Rydberg blockade on a 6×4 array, at detuning Δ = 2

24 atoms sit on a square grid of spacing 1:
  1  2  3  4
  5  6  7  8
  9 10 11 12
 13 14 15 16
 17 18 19 20
 21 22 23 24
A radius of 2.1 blockades 96 pairs. No such pair may be doubly excited. In units of half the Rabi frequency, H = −Σ σˣᵢ − Δk on the allowed configurations, where k counts excited atoms and Δ = 2. Bound the lowest energy E₀.

Bounds, including those on Hψ/ψ, ⟨k⟩ and the cliques' levels, are rounded outwards (lower ones down, upper ones up). Widths come from the printed bounds.

Keeping the blockade only inside the cliques {1,2,5}, {3,4,7,8}, {6,9,10,11,14}, {12,15,16,20}, {13,17,18,21}, {19,22,23,24} enlarges the space, which can only lower the energy. Each clique is then a superatom whose drive grows as √size, with lowest level −(2 + √(4 + 4×5))/2 > −3.45, −(2 + √(4 + 4×4))/2 > −3.237 and −(2 + √(4 + 4×3))/2 = −3, so E₀ ≥ −3.45 − 4×3.237 − 3 = −19.398.

Off-diagonal elements are ≤ 0, so E₀ ≥ min Hψ/ψ for any ψ > 0 (Barta). The N(k) configurations with k excitations leave at most F(k) atoms free to be excited. Take ψ = 0.81ᵏ. Then Hψ/ψ (last column) is lowest for an excited set that leaves the most free:
k | N | such a set | its free atoms | F | −k/0.81 − 2k − 0.81F ≥
0 | 1 | {} | {1…24} | 24 | −19.44
1 | 24 | {1} | {4,7,8,10…24} | 18 | −17.82
2 | 180 | {1,4} | {10,11,13…24} | 14 | −17.81
3 | 500 | {1,4,10} | {16,17,19…24} | 8 | −16.19
4 | 478 | {1,4,10,16} | {17,21,22,23} | 4 | −16.18
5 | 116 | {1,4,10,16,17} | {23} | 1 | −16.99
6 | 4 | {1,4,10,16,17,23} | {} | 0 | −19.41
So this ψ gives E₀ ≥ −19.44. From above, ψ = 0.95ᵏ weights the rows by N×0.9025ᵏ ≈ 1, 21.7, 147, 368, 317, 69.5, 2.16. The unrounded weights give ⟨k⟩ ≥ 3.291, so E₀ ≤ −(2 + 2/0.95)⟨k⟩ ≤ −13.51.

Now let ψ be any function of k. Barta gives E₀ ≥ −16.68 if every ratio r(k) = ψ(k+1)/ψ(k) has F(k)r(k) ≤ 16.68 − 2k − k/r(k−1). Rounding each down:
  r(0) = 16.68/24 → 0.695
  r(1) = (16.68 − 2 − 1/0.695)/18 → 0.735
  r(2) = (16.68 − 4 − 2/0.735)/14 → 0.711
  r(3) = (16.68 − 6 − 3/0.711)/8 → 0.807
  r(4) = (16.68 − 8 − 4/0.807)/4 → 0.93
  r(5) = (16.68 − 10 − 5/0.93)/1 → 1.303
and finally 16.68 − 12 − 6/1.303 ≈ 0.075 ≥ 0. This is a tridiagonal eigenproblem with squared off-diagonals (k+1)F(k) = 24, 36, 42, 32, 20, 6. Rayleigh's upper bound replaces F(k) by its mean (k+1)N(k+1)/N(k), giving 24, 2²×180/24 ≈ 30.0, 3²×500/180 ≈ 25.0, 4²×478/500 ≈ 15.3, 5²×116/478 ≈ 6.07, 6²×4/116 ≈ 1.24.

Or each excited atom brings its own factor:
atoms | neighbours | factor | true occupation ≈
1, 4, 21, 24 | 1: {2,3,5,6,9} | 1.14 | 0.41
2, 3, 22, 23 | 2: {1,3…7,10} | 0.82 | 0.17
5, 8, 17, 20 | 5: {1,2,6,7,9,10,13} | 0.82 | 0.20
9, 12, 13, 16 | 9: {1,5,6,10,11,13,14,17} | 0.84 | 0.17
6, 7, 18, 19 | 6: {1,2,3,5,7…11,14} | 0.24 | 0.01
10, 11, 14, 15 | 10: {2,5,6,7,9,11…15,18} | 0.8 | 0.18
Of the 1303 configurations, none is worse than the first of these three:
  {7,9,16,18} excited, none free: −8 − 2/0.24 − 2/0.84 ≥ −18.715
  {2,8,9,19,21} excited, none free: −10 − 2/0.82 − 1/0.84 − 1/0.24 − 1/1.14 ≥ −18.674
  {2,9,12,19,21} excited, none free: −10 − 1/0.82 − 2/0.84 − 1/0.24 − 1/1.14 ≥ −18.645
So E₀ ≥ −18.715, against −19.44 with one factor.

Barta's and Rayleigh's bounds, each optimized separately, with parameters counted after symmetry and widths relative to the 2.7036 that driving provably gains below −12:
  ψ(k), from the two tridiagonal eigenvalues (6 parameters): [−16.6721, −13.7570], 108%
  a factor per excited atom (6 parameters): [−18.6380, −14.0764], 169%
  × a function of k (11 parameters): [−16.3008, −14.1438], 80%
  × a factor per free atom (17 parameters): [−15.3995, −14.4276], 36%
  × pair factors at distance 2 in the blockade graph (48 parameters, 0.2 s): [−15.0016, −14.6390], 13%
  eigenvector (all 1303 configurations): [−14.7037, −14.7036]

Elsewhere ψ(k) gives [−4.72, −4.33] at Δ = −4, [−10.55, −8.71] at Δ = 0 and [−120.31, −120.06] at Δ = 20. For large Δ the ends approach −6Δ − 6/Δ and −6Δ − 1.24/Δ.